Pairing of 17 active neutrons in the orbits below ²⁰⁸Pb: quasi-spin bounds

Above a frozen core, the model keeps five levels (f7/2, i13/2, p3/2, f5/2, p1/2) at ε = 0, 0.7, 1.4, 1.7, 2.3 MeV, with room for 4, 7, 2, 3, 1 time-reversed pairs. Of the 17 neutrons, one in p3/2 stays unpaired (seniority 1), and its fixed energy 1.4 is left out. With p_j pairs in level j, and S₊ = Σ S_j₊ creating a pair in any state,
H = 1.4 p₂ + 2.8 p₃ + 3.4 p₄ + 4.6 p₅ − G S₊S₋, G = 0.15 MeV.
Bound the lowest energy E in this sector.

Bounds are rounded outwards (lower ones down, upper ones up), and the terms that go into them to the safe side. Gaps come from the printed numbers, unless stated otherwise.

Blocking leaves Ω = 4, 7, 1, 3, 1 places for 8 pairs. The levels are quasi-spins 2, 7/2, 1/2, 3/2, 1/2, with S_j₊S_j₋ = p_j(Ω_j − p_j + 1). The Fermi sea p = (4, 4, 0, 0, 0) gives E ≤ 5.6 − 0.15·(4·1 + 4·4) = 2.6. The total quasi-spin is ≤ 8, so its Casimir gives S₊S₋ ≤ 8·9 = 72 and E ≥ 5.6 − 0.15·72 = −5.2. The state φ that attains 72 fills each level to 1/2, and has energy (1/2)·27.4 − 10.8 ≤ 2.900.

Pair vibrations (RPA). Close the lowest two levels, with eleven pairs and energy 9.8. Let b = S_j₋/√Ω_j above and S_j₊/√Ω_j below. Then b†b is at most the number of excitations and [b, b†] ≤ 1, so Bogoliubov's sum of squares for true bosons, if stable, still bounds H from below. Give the bosons the coupling 0.058, and bound the other 0.092 of G by the Casimir. The modes solve
4/z + 7/(z − 1.4) + 1/(2.8 − z) + 3/(3.4 − z) + 1/(4.6 − z) = 1/0.058.
At z = 2.0121 the left side is at most 1.98798 + 11.43604 + 1.26920 + 2.16154 + 0.38642 < 1/0.058, so this chemical potential is stable, and the roots below that are ≤ 0.1864 and 2.0121. Their shifts from the closed levels give the zero-point energy, and the three missing pairs count at the chemical potential, so E ≥ 9.8 − 3·2.0121 − (0.1864 − 0) − (2.0121 − 1.4) − 0.092·72 ≥ −3.659.

Cauchy–Schwarz. With weights w = 0.264, 0.422, 0.085, 0.187, 0.042 of sum 1, S₊S₋ ≤ Σ S_j₊S_j₋/w_j, so H ≥ Σ f_j(p_j) with convex f_j:
f₁ = −(0.15/0.264) p(5 − p), increments −2.273, −1.136, 0, 1.136
f₂ = 1.4 p − (0.15/0.422) p(8 − p), increments −1.088, −0.377, 0.334, 1.045, 1.755, 2.466, 3.177
f₃ = 2.8 p − (0.15/0.085) p(2 − p), increments 1.035
f₄ = 3.4 p − (0.15/0.187) p(4 − p), increments 0.994, 2.598, 4.202
f₅ = 4.6 p − (0.15/0.042) p(2 − p), increments 1.029
The 8 smallest increments end at 1.029 (next: 1.035) and give p = (3, 3, 0, 1, 1), so E ≥ −3.4091 − 1.1318 + 0 + 0.9935 + 1.0285 ≥ −2.519.

Two-level pieces. Write H as a sum of four pieces, each with one step of the spectrum and a share of G, so that E is at least the sum of their minima. With q pairs above level k, a piece is tridiagonal in q, for two quasi-spins that Perron–Frobenius makes maximal.
k | piece | quasi-spins | q | lowest ≥
1 | 1.4 q − 0.0555 S₊S₋ | 2, 6 | 4 to 8 | 2.9635
2 | 1.4 q − 0.069 S₊S₋ | 11/2, 5/2 | 0 to 5 | −2.9546
3 | 0.6 q − 0.024 S₊S₋ | 6, 2 | 0 to 4 | −1.1418
4 | 1.2 q − 0.0015 S₊S₋ | 15/2, 1/2 | 0 to 1 | −0.0962
Piece 1 has diagonal (3.38, 4.447, 5.736, 7.247, 8.98) and off-diagonal −0.0555·(√160, √252, √252, √160). Shifted by −2.9635, its pivots are 0.417, 0.300, 0.187, 0.130, 2.2 > 0.
Piece 3 has diagonal (−0.96, −0.504, 0.048, 0.696, 1.44) and off-diagonal −0.024·(√160, √252, √252, √160). Shifted by 1.1418, its pivots are 0.182, 0.131, 0.0807, 0.0383, 0.18 > 0.
Piece 4 has diagonal (−0.096, 1.104) and off-diagonal −0.0015·(8). Shifted by 0.0962, its pivots are 0.000200, 0.48 > 0.
Summing all four, E ≥ −1.230.

Barta. No off-diagonal element of H is positive, so E is at least the least local energy Hψ/ψ of any ψ > 0. With the amplitude Π x_j^p_j on each placement of the 8 pairs, Hψ/ψ = Σ 2ε_j p_j − G[8 + (Σ p_j/x_j)(Σ (Ω_j − p_j) x_j)]. For x = 1, 0.6, 0.3, 0.3, 0.26, the five lowest of the 78 fillings p and the highest are
(4, 4, 0, 0, 0): 5.6 − 0.15·(8 + (32/3)·3.26) ≥ −0.816
(4, 3, 1, 0, 0): 7 − 0.15·(8 + (37/3)·3.56) ≥ −0.786
(0, 4, 1, 3, 0): 18.6 − 0.15·(8 + 20·6.06) ≥ −0.780
(0, 3, 1, 3, 1): 21.8 − 0.15·(8 + 22.1795·6.4) ≥ −0.693
(3, 4, 1, 0, 0): 8.4 − 0.15·(8 + 13·3.96) ≥ −0.522
(4, 0, 0, 3, 1): 14.8 − 0.15·(8 + 17.8462·4.5) ≥ 1.553
So E ≥ −0.816.

The projected BCS state (S₁₊ + 0.55 S₂₊ + 0.29 S₃₊ + 0.23 S₄₊ + 0.16 S₅₊)⁸|blocked⟩/8! has a squared norm of about 1.45, the t⁸ coefficient of (1 + t)⁴ (1 + 0.3025 t)⁷ (1 + 0.0841 t) (1 + 0.0529 t)³ (1 + 0.0256 t). It has ⟨p⟩ ≈ 3.28, 3.91, 0.240, 0.488, 0.0842 and, from unrounded values, Σ 2ε_j⟨p_j⟩ ≤ 8.19029 and ⟨S₊S₋⟩ ≥ 55.49426, so E ≤ 8.19029 − 0.15·55.49426 ≤ −0.1338. Barta's least and greatest local energies Hψ/ψ for a converged ψ > 0 (78 components, 20 ms) give −0.1406 ≤ E ≤ −0.1405, with ⟨p⟩ ≈ 3.28, 3.90, 0.237, 0.492, 0.0869. That upper bound is a gain of 2.7405 MeV on the sea, of which this projected state misses 0.24%.

The column G = 0.15 gives the gap from each lower bound above to −0.1405, as a share of that gain. The other two use their own gains, and retuned, unrounded bounds.
method | G = 0.0375 | G = 0.15 | G = 0.6 | time
Casimir | 1253% | 185% | 30% | <1 ms
bosons | 383% | 128% | 24% | 0.1 s
Cauchy–Schwarz | 411% | 87% | 64% | 90 ms
two-level pieces | 342% | 40% | 2.3% | 70 ms
Barta | 140% | 25% | 1.4% | 30 ms